Concavity between exact solutions for a quadratic-plus-sextic potential in four dimensions

(a) A particle in four dimensions has H = −∇² + V with V = r⁶/4 − 11r²/3 (ħ²/2m = 1). E₀ is its lowest energy. Enclose E₀ using nearby potentials whose lowest states are known in closed form.
(b) A particle in four dimensions has H = −∇² + V with V = r⁶/4 − 17r²/3 (ħ²/2m = 1). E₀ is its lowest energy with angular momentum ℓ = 2. The rest is as in (a).
(c) A particle in four dimensions has H = −∇² + V with V = r⁶/4 − 20r²/3 (ħ²/2m = 1). E₀ is its lowest energy with angular momentum ℓ = 3. The rest is as in (a).

Bounds, including those on roots, are rounded outwards (lower ones down, upper ones up). Gaps and percentages come from the rounded numbers as printed.

(a) The ground state has no node, so work among radial states. Here ∇²ψ = ψ″ + 3ψ′/r, with weight r³.

Let λ be the coefficient of r² in V, here −11/3. The lowest level E(λ) is a minimum of linear functions, so it is concave. With φ = e^(−r⁴/8),
  Hφ = [(λ + 3)r²]φ
  H(r²φ) = [(λ + 5)r⁴ − 8]φ
  H(r⁴φ) = [(λ + 7)r⁶ − 24r²]φ
At λ = −2N − 3, H keeps polynomials of degree N in r², times φ. The N + 1 eigenfunctions so found have at most N nodes, so they are the lowest.

N = 0, λ = −3: E = 0.

N = 1, λ = −5: the matrix [[0, −8], [−2, 0]] has the characteristic polynomial (E − 4)(E + 4), with lowest root −4.

N = 2, λ = −7: the matrix [[0, −8, 0], [−4, 0, −24], [0, −2, 0]] has the characteristic polynomial E(E² − 80), with lowest root −4√5, between −8.9443 and −8.9442.

The chord from N = 0 to 1 lies under the curve, so E₀ ≥ (1/3)(−4) ≥ −1.3334. The chord from N = 2 to 1, continued, lies over it: E₀ ≤ (5/3)(−4) − (2/3)(−8.9443) ≤ −0.7038.

A trial state does better. Take ψ = (1 + 4r²)φ with φ = e^(−r²), so that ψ′/φ = 6r − 8r³. Averaging over the normalized φ², ⟨rⁿ⁺²⟩/⟨rⁿ⟩ = (n + 4)/4, so ⟨r²⟩ = 1, ⟨r⁴⟩ = 3/2, ⟨r⁶⟩ = 3, ⟨r⁸⟩ = 15/2 and ⟨r¹⁰⟩ = 45/2. Then
  norm = ⟨16r⁴ + 8r² + 1⟩ = 24 + 8 + 1 = 33
  kinetic = ⟨64r⁶ − 96r⁴ + 36r²⟩ = 192 − 144 + 36 = 84
  potential = ⟨4r¹⁰ + 2r⁸ − 701r⁶/12 − 88r⁴/3 − 11r²/3⟩ = 90 + 15 − 701/4 − 44 − 11/3 = −1415/12
and E₀ ≤ (84 − 1415/12)/33 = −37/36 < −1.0277.

So −1.3334 ≤ E₀ ≤ −1.0277, a gap of 7.3% of the zero-point energy (4.17). Numerically (uncertified) E₀ ≈ −1.23078. On the same scale the lower bound misses it by 2.5%, and the upper bounds −0.7038 and −1.0277 by 13% and 4.9%.

(b) Writing ψ = r²Yf(r), with Y a spherical harmonic, makes f a radial function in 8 dimensions, with ∇²f = f″ + 7f′/r and weight r⁷.

Let λ be the coefficient of r² in V, here −17/3. With φ = e^(−r⁴/8),
  Hφ = [(λ + 5)r²]φ
  H(r²φ) = [(λ + 7)r⁴ − 16]φ
  H(r⁴φ) = [(λ + 9)r⁶ − 40r²]φ
At λ = −2N − 5, H keeps polynomials of degree N in r², times φ.

N = 0, λ = −5: E = 0.

N = 1, λ = −7: the matrix [[0, −16], [−2, 0]] has the characteristic polynomial E² − 32, with lowest root −4√2, between −5.6569 and −5.6568.

N = 2, λ = −9: the matrix [[0, −16, 0], [−4, 0, −40], [0, −2, 0]] has the characteristic polynomial E(E − 12)(E + 12), with lowest root −12.

The chord from N = 0 to 1 lies under the curve, so E₀ ≥ (1/3)(−5.6569) ≥ −1.8857. The chord from N = 2 to 1, continued, lies over it: E₀ ≤ (5/3)(−5.6568) − (2/3)(−12) ≤ −1.428.

A trial state does better. Take f = φ = r⁴ e^(−3r²/2), so that f′/φ = 4/r − 3r. Averaging over the normalized φ², ⟨rⁿ⁺²⟩/⟨rⁿ⟩ = (n + 16)/6, so ⟨1/r²⟩ = 3/7, ⟨r²⟩ = 8/3 and ⟨r⁶⟩ = 80/3. Then
  kinetic = ⟨9r² − 24 + 16/r²⟩ = 24 − 24 + 48/7 = 48/7
  potential = ⟨r⁶/4 − 17r²/3⟩ = 20/3 − 136/9 = −76/9
and E₀ ≤ 48/7 − 76/9 = −100/63 < −1.5873.

So −1.8857 ≤ E₀ ≤ −1.5873, a gap of 3.5% of the height above the bottom of the well (8.57). Numerically (uncertified) E₀ ≈ −1.80987. On the same scale the lower bound misses it by 0.88%, and the upper bounds −1.4280 and −1.5873 by 4.5% and 2.6%.

(c) Writing ψ = r³Yf(r), with Y a spherical harmonic, makes f a radial function in 10 dimensions, with ∇²f = f″ + 9f′/r and weight r⁹.

Let λ be the coefficient of r² in V, here −20/3. With φ = e^(−r⁴/8),
  Hφ = [(λ + 6)r²]φ
  H(r²φ) = [(λ + 8)r⁴ − 20]φ
  H(r⁴φ) = [(λ + 10)r⁶ − 48r²]φ
At λ = −2N − 6, H keeps polynomials of degree N in r², times φ.

N = 0, λ = −6: E = 0.

N = 1, λ = −8: the matrix [[0, −20], [−2, 0]] has the characteristic polynomial E² − 40, with lowest root −2√10, between −6.3246 and −6.3245.

N = 2, λ = −10: the matrix [[0, −20, 0], [−4, 0, −48], [0, −2, 0]] has the characteristic polynomial E(E² − 176), with lowest root −4√11, between −13.2665 and −13.2664.

The chord from N = 0 to 1 lies under the curve, so E₀ ≥ (1/3)(−6.3246) ≥ −2.1082. The chord from N = 2 to 1, continued, lies over it: E₀ ≤ (5/3)(−6.3245) − (2/3)(−13.2665) ≤ −1.6965.

A trial state does better. Take f = φ = r⁴ e^(−3r²/2), so that f′/φ = 4/r − 3r. Averaging over the normalized φ², ⟨rⁿ⁺²⟩/⟨rⁿ⟩ = (n + 18)/6, so ⟨1/r²⟩ = 3/8, ⟨r²⟩ = 3 and ⟨r⁶⟩ = 110/3. Then
  kinetic = ⟨9r² − 24 + 16/r²⟩ = 27 − 24 + 6 = 9
  potential = ⟨r⁶/4 − 20r²/3⟩ = 55/6 − 20 = −65/6
and E₀ ≤ 9 − 65/6 = −11/6 < −1.8333.

So −2.1082 ≤ E₀ ≤ −1.8333, a gap of 2.5% of the height above the bottom of the well (11.2). Numerically (uncertified) E₀ ≈ −2.03989. On the same scale the lower bound misses it by 0.61%, and the upper bounds −1.6965 and −1.8333 by 3.1% and 1.8%.